Blume–Emery–Griffiths model on the hcp lattice, with J₁, J₁′, J₂, K₁, h and D

The infinite hcp lattice consists of the integer points (x, y, z) with x − y ≡ 0 mod 3 for even z and x − y ≡ 1 mod 3 for odd z, with metric R² = x² + xy + y² + 2z². Each site has a spin S = 0 or ±1, and H = Σ J SᵢSⱼ + Σ K Sᵢ²Sⱼ² + Σ D Sᵢ² − Σ h Sᵢ, counting each pair once, with couplings labelled by symmetry class.

class | R² | example | pairs per site
1 | 3 | (0,0,0) to (1,1,0), Δz = 0 | 3
1′ | 3 | (0,0,0) to (1,0,1), Δz = ±1 | 3
2 | 6 | (0,0,0) to (0,2,1) | 3

Bound the ground-state energy per site, E₀, for (J₁, J₁′, J₂, K₁, h, D) = (3, 1, 1, 3, 1, −2), (4, 4, 1, −2, 32, 5), (3, 2, −1, 2, 28, 1) and (6, 1, 4, 4, 37, 21).

With spatial averages M = ⟨S⟩, Q = ⟨S²⟩, C = ⟨SᵢSⱼ⟩ and X = ⟨Sᵢ²Sⱼ²⟩, the energy per site is E = 3J₁C₁ + 3J₁′C₁′ + 3J₂C₂ + 3K₁X₁ − hM + DQ. An inequality that holds in every state of a small cluster can be averaged over all the cluster's symmetry images. That makes it a linear constraint on these moments in any configuration, periodic or not. Below, a, b, c, … are the values on a cluster's sites, in order, and brackets give the classes of their pairs. Each step adds a constraint that the last optimum violates, and minimizes E again. The steps were picked from a wider search, with the final certificate known.

For (3, 1, 1, 3, 1, −2), E = −M − 2Q + 9C₁ + 3C₁′ + 3C₂ + 9X₁. Term by term, E ≥ −18 at the moments (M, Q, C₁, C₁′, C₂, X₁) = (1, 1, −1, −1, −1, 0).
On the pair a (0,0,0), b (1,0,1) [in class 1′], the integer N = a+b has ⟨N⟩ = 2M and ⟨N²⟩ = 2Q + 2C₁′, so N(N−1) ≥ 0 gives L₁ = −M + Q + C₁′ ≥ 0. It was −1 at the last optimum; now linear programming gives E ≥ −17 at (0, 1, −1, −1, −1, 0).
On (0,0,0), (1,1,0) [in class 1], ab + a²b² ≥ 0 in all 3² states, so L₂ = C₁ + X₁ ≥ 0. It was −1; now E ≥ −8 at (0, 1, −1, −1, −1, 1).
On the regular octahedron a (0,0,0), b (1,1,0), c (−1,2,0), d (1,0,1), e (−1,1,1), f (0,2,1) [ab, ac, bc, de, df, ef in class 1; ad, ae, bd, bf, ce, cf in 1′; af, be, cd in 2], N = a+b+c+d+e+f has ⟨N⟩ = 6M and ⟨N²⟩ = 6Q + 12C₁ + 12C₁′ + 6C₂, so N(N−1) ≥ 0 gives L₃ = −M + Q + 2C₁ + 2C₁′ + C₂ ≥ 0. It was −4; now E ≥ −11/2 at (−1, 1, 0, −1/2, −1, 0).
On (0,0,0), (0,2,1) [in class 2], (a+b)(a+b+1) ≥ 0 gives L₄ = M + Q + C₂ ≥ 0. It was −1; now E ≥ −5 at (0, 1, 0, 0, −1, 0).
On (0,0,0), (1,1,0), (−1,2,0) [all pairs in class 1], −a² − b² − c² + a²b² + a²c² + b²c² ≥ −1 in all 3³ states, so L₅ = 1 − 3Q + 3X₁ ≥ 0. It was −2; now E ≥ −3 at (0, 1, −2/3, 2/3, −1, 2/3).
On the regular tetrahedron a (2,−1,0), b (0,0,0), c (1,1,0), d (1,0,1) [ab, ac, bc in 1; ad, bd, cd in 1′], N = a+b+c−d has ⟨N⟩ = 2M and ⟨N²⟩ = 4Q + 6C₁ − 6C₁′, so N(N+1) ≥ 0 gives L₆ = M + 2Q + 3C₁ − 3C₁′ ≥ 0. It was −2; now E ≥ −2 at (1/3, 1/3, 0, 1/3, −2/3, 0).
The certificate is E + 2 = 3L₂ + (9/4)L₃ + (3/4)L₄ + 2L₅ + (1/2)L₆, in which no term is negative. From above, a search of periodic cells suggests S = −1 at (0,0,0), (1,3,1); S = +1 at (1,1,0), (0,2,1); otherwise S = 0, with periods (0,0,2), (2,2,0), (−2,4,0) (8-site cell). Per cell SᵢSⱼ sums to −4 over 24, 4 over 24 and −12 over 24 pairs, and the moments are (0, 1/2, −1/6, 1/6, −1/2, 1/6), so E₀ = −2.
Relative to the ordering energy (a uniformly random configuration’s energy minus this one’s), 8/3 + 2 = 14/3, the gap went 343%, 321%, 129%, 75%, 64%, 21%, 0, and dropping one constraint reopens it to 29% (L₂), 129% (L₃), 26% (L₄), 64% (L₅) or 21% (L₆). The simpler choice of S = −1 where y ≡ 0 mod 3; S = +1 for 2; otherwise S = 0 (6-site cell) has moments (0, 2/3, −1/3, 0, 0, 1/3), so the certificate's nonzero terms are L₄ = 2/3 and L₆ = 1/3, and it lies (3/4)·(2/3) + (1/2)·(1/3) = 2/3 above the lower bound.

For (4, 4, 1, −2, 32, 5), E = −32M + 5Q + 12C₁ + 12C₁′ + 3C₂ − 6X₁. With L₁ to L₆, E ≥ −36 at (1, 1, −3/4, 1/4, 1, 1).
On the sites of L₂, (a+b)(a+b−1) ≥ 0 gives L₇ = −M + Q + C₁ ≥ 0. It was −3/4; now E ≥ −33 at (1, 1, 0, 0, 0, 1).
On the sites of L₄, (a+b−1)(a+b−2) ≥ 0 gives L₈ = 1 − 3M + Q + C₂ ≥ 0. It was −1; now E ≥ −181/6 at (5/6, 1, −1/6, −1/6, 1/2, 1).
On the sites of L₂, −a − b + a² + b² + ab − a²b² ≥ 0 in all 3² states, so L₉ = −2M + 2Q + C₁ − X₁ ≥ 0. It was −5/6; now E ≥ −571/24 at (17/24, 1, 1/12, −7/24, 1/8, 2/3).
On the sites of L₆, N = a+b+c+d has ⟨N⟩ = 4M and ⟨N²⟩ = 4Q + 6C₁ + 6C₁′, so (N−1)(N−2) ≥ 0 gives L₁₀ = 1 − 6M + 2Q + 3C₁ + 3C₁′ ≥ 0. It was −15/8; now E ≥ −37/2 at (1/2, 1, 0, 0, −1/2, 1).
On the regular octahedron a (0,0,0), b (1,1,0), c (−1,2,0), d (1,0,1), e (−1,1,1), f (0,2,1), add these lines, whose means follow the arrows:
  −9(a + b + c + d + e + f) → −54M
  2(a² + b² + c² + d² + e² + f²) → 12Q
  3(ab + ac + bc + de + df + ef) → 18C₁
  3(ad + ae + bd + bf + ce + cf) → 18C₁′
  3(af + be + cd) → 9C₂
  −(a²b² + a²c² + b²c² + d²e² + d²f² + e²f²) → −6X₁
Over 3⁶ states the least sum is −15, so L₁₁ = 5 − 18M + 4Q + 6C₁ + 6C₁′ + 3C₂ − 2X₁ ≥ 0. It was −7/2; now E ≥ −46/3 at (2/3, 1, 1/3, 0, 1, 1).
On the sites of L₁, −a − b + ab ≥ −1 in all 3² states, so L₁₂ = 1 − 2M + C₁′ ≥ 0. It was −1/3; now E ≥ −15 at (1/2, 1, 0, 0, 2/3, 1).
The certificate is E + 15 = L₉ + (5/3)L₁₀ + L₁₁ + L₁₂ + (13/3)(1 − Q) + 3(1 − X₁). Take S = −1 where y + 2z ≡ 0 mod 4; otherwise S = +1 (8-site cell). Per cell SᵢSⱼ sums to 0 over 24, 0 over 24 and 16 over 24 pairs, which matches the optimum, so E₀ = −15.
Relative to the ordering energy, 2/3 + 15 = 47/3, the gap went 134%, 115%, 97%, 56%, 22%, 2.1%, 0, and dropping one constraint reopens it to 2.1% (L₉), 12% (L₁₀), 22% (L₁₁) or 2.1% (L₁₂). For general couplings the multipliers are (h − 6J₁′ − 6J₂)/2 on L₉, (6J₁ + 6J₁′ − 6J₂ − h)/6 on L₁₀, J₂ on L₁₁, (h − 6J₁ − 6J₂)/2 on L₁₂, (6J₁ − 12J₁′ − 12J₂ + 2h − 3D)/3 on (1 − Q) and (6J₁′ + 2J₂ − 6K₁ − h)/2 on (1 − X₁). Varying K₁ alone, the proof holds for K₁ ≤ −1.

For (3, 2, −1, 2, 28, 1), E = −28M + Q + 9C₁ + 6C₁′ − 3C₂ + 6X₁. With L₁ to L₁₂, E ≥ −44/3 at (2/3, 1, 0, 1/3, 1, 2/3).
On the sites of L₂, −a² − b² + a²b² ≥ −1 in all 3² states, so L₁₃ = 1 − 2Q + X₁ ≥ 0. It was −1/3; now E ≥ −127/9 at (11/18, 2/3, 2/9, 2/9, 1, 1/3).
On the sites of L₄, (a−b)(a−b−1) ≥ 0 gives L₁₄ = Q − C₂ ≥ 0. It was −1/3; now E ≥ −118/9 at (11/18, 2/3, 2/9, 2/9, 2/3, 1/3).
On the sites of L₆, N = a+b+c+d has ⟨N⟩ = 4M and ⟨N²⟩ = 4Q + 6C₁ + 6C₁′, so (N−2)(N−3) ≥ 0 gives L₁₅ = 3 − 10M + 2Q + 3C₁ + 3C₁′ ≥ 0. It was −4/9; now E ≥ −113/9 at (7/9, 2/3, 5/9, 16/27, 2/3, 1/3).
On (0,0,0), (a)(a−1) ≥ 0 gives L₁₆ = −M + Q ≥ 0. It was −1/9; now E ≥ −37/3 at (2/3, 2/3, 1/3, 4/9, 2/3, 1/3).
On a (2,−1,0), b (0,0,0), c (3,0,0), d (1,1,0), e (−1,2,0), f (1,0,1), add:
  2f² − (c² + e²) − 4(a² + b² + d²) → −12Q
  −2(cf + ef) → −4C₂
  2(a²b² + a²c² + a²d² + b²d² + b²e²) + c²d² + d²e² → 12X₁
Over 3⁶ states the least sum is −6, so L₁₇ = 3 − 6Q − 2C₂ + 6X₁ ≥ 0. It was −1/3; now E ≥ −12 at (3/4, 3/4, 1/2, 1/2, 3/4, 1/2).
The certificate is E + 12 = (9/2)L₉ + (3/2)L₁₂ + (3/2)L₁₃ + (3/2)L₁₅ + L₁₆ + (3/2)L₁₇. Take S = 0 at (0,0,0), (0,2,1); otherwise S = +1, with periods (0,0,2), (2,2,0), (−2,4,0) (8-site cell). Per cell SᵢSⱼ sums to 12 over 24, 12 over 24 and 18 over 24 pairs, which matches the optimum, so E₀ = −12.
Relative to the ordering energy, 10/3 + 12 = 46/3, the gap went 17%, 14%, 7.2%, 3.6%, 2.2%, 0, and dropping one constraint reopens it to 7.3% (L₉), 2.0% (L₁₃), 4.0% (L₁₅), 0.47% (L₁₆) or 2.2% (L₁₇). Dropping just L₁₂ costs nothing. As M = 3/4 − (3/4)L₉ − (3/4)L₁₂ − (3/4)L₁₃ + (1/4)L₁₅ − (1/2)L₁₆, any configuration within ε of E₀ has 3/4 − (1/2)ε ≤ M ≤ 3/4 + (1/6)ε.

For (6, 1, 4, 4, 37, 21), E = −37M + 21Q + 18C₁ + 3C₁′ + 12C₂ + 12X₁. With L₁ to L₁₇, E ≥ −37/4 at (1/4, 1/4, 0, 1/4, −1/2, 0).
On the sites of L₄, (a+b)(a+b−1) ≥ 0 gives L₁₈ = −M + Q + C₂ ≥ 0. It was −1/2; now E ≥ −5 at (1/3, 1/3, 0, 1/9, 0, 0).
On the sites of L₃, N = a+b+c+d+e+f has ⟨N⟩ = 6M and ⟨N²⟩ = 6Q + 12C₁ + 12C₁′ + 6C₂, so (N−1)(N−2) ≥ 0 gives L₁₉ = 1 − 9M + 3Q + 6C₁ + 6C₁′ + 3C₂ ≥ 0. It was −1/3; now E ≥ −29/6 at (1/3, 1/3, 0, 1/6, 0, 0).
On a (0,0,0), b (1,1,0), c (−1,2,0), d (0,3,0), e (1,0,1), f (−1,1,1), g (2,1,1), k (0,2,1), add:
  −(d + g) − 2(b + k) − 3(a + c + e + f) → −18M
  2(b² + k²) + a² + c² + d² + e² + f² + g² → 10Q
  2(ac + bc + bd + ef + ek + gk) + ab + cd + eg + fk → 16C₁
  2(ae + af + cf) − 2(bg + bk + dk) → 0, in class 1′
  2(ak + bf + ce) → 6C₂
  a²b² + c²d² + e²g² + f²k² → 4X₁
Over 3⁸ states the least sum is −2, so L₂₀ = 1 − 9M + 5Q + 8C₁ + 3C₂ + 2X₁ ≥ 0. It was −1/3; now E ≥ −101/24 at (1/3, 1/3, 1/24, 1/8, 0, 0).
On the sites of L₂, −ab + a²b² ≥ 0 in all 3² states, so L₂₁ = −C₁ + X₁ ≥ 0. It was −1/24; now E ≥ −73/18 at (7/18, 7/18, 1/18, 1/6, 0, 1/18).
On a (2,−1,0), b (0,0,0), c (3,0,0), d (1,1,0), e (−1,2,0), f (2,2,0), g (0,3,0), k (1,0,1), l (2,1,1), m (0,2,1), add:
  −2(a + b + c + d + e + f + g + k + l + m) → −20M
  −2d² → −2Q
  ab + ac + ad + bd + be + cd + cf + de + df + dg + eg + fg → 12C₁
  2(al + bm + ck + ek + fm + gl) → 12C₂
  2(k²l² + k²m² + l²m²) + a²b² + a²c² + a²d² + b²d² + b²e² + c²d² + c²f² + d²e² + d²f² + d²g² + e²g² + f²g² → 18X₁
Over 3¹⁰ states the least sum is −6, so L₂₂ = 3 − 10M − Q + 6C₁ + 6C₂ + 9X₁ ≥ 0. It was −4/9; now E ≥ −193/50 at (3/10, 3/10, 1/50, 17/150, 0, 1/50).
The certificate is E + 193/50 = 8L₁₆ + (87/50)L₁₈ + (1/2)L₁₉ + (51/25)L₂₀ + (99/25)L₂₁ + (11/25)L₂₂. Take S = +1 at (0,0,0), (1,0,1); otherwise S = 0, with periods (0,0,2), (2,2,0), (−2,4,0) (8-site cell). Per cell SᵢSⱼ sums to 0 over 24, 2 over 24 and 0 over 24 pairs, and the moments are (1/4, 1/4, 0, 1/12, 0, 0), so −193/50 ≤ E₀ ≤ −15/4. The gap, (11/25)·(1/4) = 11/100, comes from L₂₂ = 1/4. The search did not close it.
Relative to the ordering energy, 58/3 + 15/4 = 277/12, the gap went 24%, 5.4%, 4.7%, 2.0%, 1.3%, 0.48%, and dropping one constraint widens it to 3.3% (L₁₈), 1.3% (L₁₉), 1.3% (L₂₀), 0.74% (L₂₁) or 1.3% (L₂₂). Dropping just L₁₆ costs nothing. The simpler choice of S = +1 where y ≡ 0 mod 3; otherwise S = 0 (6-site cell) has moments (1/3, 1/3, 0, 1/9, 1/9, 0), so the certificate's nonzero term is L₁₈ = 1/9, and it lies (87/50)·(1/9) = 29/150 above the lower bound.

The searches whose results were kept took 1 s.